Replacing the long-range repulsion in oxamide by a short-range lower bound

The molecule is C₂H₄N₂O₂, with the SMILES NC(=O)C(N)=O. Its six heavy atoms, numbered in that order, have one π orbital each, and the five bonds are 1–2–3, 4–5, 2–4 and 4–6. The Hamiltonian is H = −t Σ hᵢⱼ + Σ εᵢnᵢ + U Σ nᵢ↑nᵢ↓ + Σ Vᵢⱼ(nᵢ − zᵢ)(nⱼ − zⱼ), where hᵢⱼ = Σσ (c†ᵢσ cⱼσ + h.c.) hops along a bond. Here t = 2.4 eV and U = 11.26 eV. The site energy εᵢ is −10 eV on nitrogens 1 and 5, −4 eV on oxygens 3 and 6, and 0 elsewhere. The core charge zᵢ is 2 on atoms 1 and 5, and 1 elsewhere. The geometry is idealized as flat, with bonds of 1.4 Å and 120° angles; 1–2–4–5 is trans. The last sum has each pair of atoms once. At r Å apart, Vᵢⱼ is Ohno's form U/√(1 + (Ur/14.4)²) rounded to 0.01 eV, which at the shortest distances gives 7.59 eV at 1.40 Å, 5.25 eV at 2.425 Å and 4.68 eV at 2.80 Å.

E₀ is the lowest energy of this finite Pariser–Parr–Pople model with eight π electrons. How much of the repulsion can a short-range model keep, while staying below it as an operator?

Bounds are rounded outwards (lower ones down, upper ones up), and the uniform repulsion W is rounded down. Errors come from the printed numbers.

Up to one-body terms the repulsion is ½Σᵢⱼ Vᵢⱼnᵢnⱼ, with Vᵢᵢ = U. Its rows for inequivalent atoms are:
atom 1: 11.26, 7.59, 5.25, 5.25, 3.67, 4.68
atom 2: 7.59, 11.26, 7.59, 7.59, 5.25, 5.25
atom 3: 5.25, 7.59, 11.26, 5.25, 4.68, 3.67

Put xᵢ = nᵢ − ρᵢ, with ρ = (1.58, 0.8, 1.62, 0.8, 1.58, 1.62) rounded from the symmetry-averaged density of H's numerical ground state, so that Σxᵢ = 0; all eigenvalues below are on such neutral vectors. If V − W is positive semidefinite on them, dropping ½x·(V − W)x can only lower the energy. This is Onsager's argument, and it leaves the repulsion W and a one-body potential. The simpler model's ground state, tried in the full H, also gives an upper bound. A uniform on-site W can be as large as V's least eigenvalue, 1.916 eV, whose charge pattern is (0.23, −0.62, 0.23, 0.62, −0.23, −0.23). With W = 1.91 eV, the dropped term's mean in H's numerical ground state is spread over V's eigenvectors as follows.

eigenvalue v | ⟨x²⟩ along it | ½(v − 1.91)⟨x²⟩
1.916 | 0.7012 | 0.002
3.733 | 0.5651 | 0.515
5.000 | 0.3425 | 0.529
7.020 | 0.3008 | 0.769
9.914 | 0.0518 | 0.207

A small semidefinite program then chooses, for each of two ranges, a W that is positive semidefinite on neutral vectors and makes that mean nearly least, and V − W ⪰ 0 is checked exactly after rounding. The table has one entry of each symmetry class where some W isn't 0.

atom or pair | V | W on-site | W up to one bond
1 | 11.26 | 5.02 | 5.70
2 | 11.26 | 0.19 | 3.73
3 | 11.26 | 4.96 | 4.28
1–2 | 7.59 | 0 | 1.31
2–3 | 7.59 | 0 | 0.60
2–4 | 7.59 | 0 | 1.28

Each interacting model's energy is certified by Cholesky factorization in every spin sector, in about 0.01 s. The best determinant found gives −38.043 eV, which is 0.381 eV above the last row's upper bound. Errors are measured from that bound, as shares of this correlation energy.

W | largest eigenvalue of V − W | dropped term's mean in H's state | Σ⟨nᵢ↑nᵢ↓⟩ in the simpler model | E₀ ≥ | E₀ ≤ | lower bound's error
none (Hartree) | 9.91 | 3.895 | 2.77 | −42.877 | −37.448 | 1169%
uniform on-site | 8.00 | 2.022 | 2.72 | −40.645 | −38.158 | 583%
on-site | 6.64 | 1.110 | 2.74 | −39.622 | −38.319 | 314%
up to one bond | 4.67 | 0.409 | 2.74 | −38.867 | −38.387 | 116%
all of V | 0.00 | 0.000 | 2.75 | −38.425 | −38.424 | –

Cutting V off in the fluctuations x, while keeping the one-body potential, isn't safe. Taking U alone or U and the bonds' Vᵢⱼ as W leaves least eigenvalues of −9.34 and −9.13 eV in V − W, and gives energies of about −32.213 and −39.519 eV, the first of which is above E₀.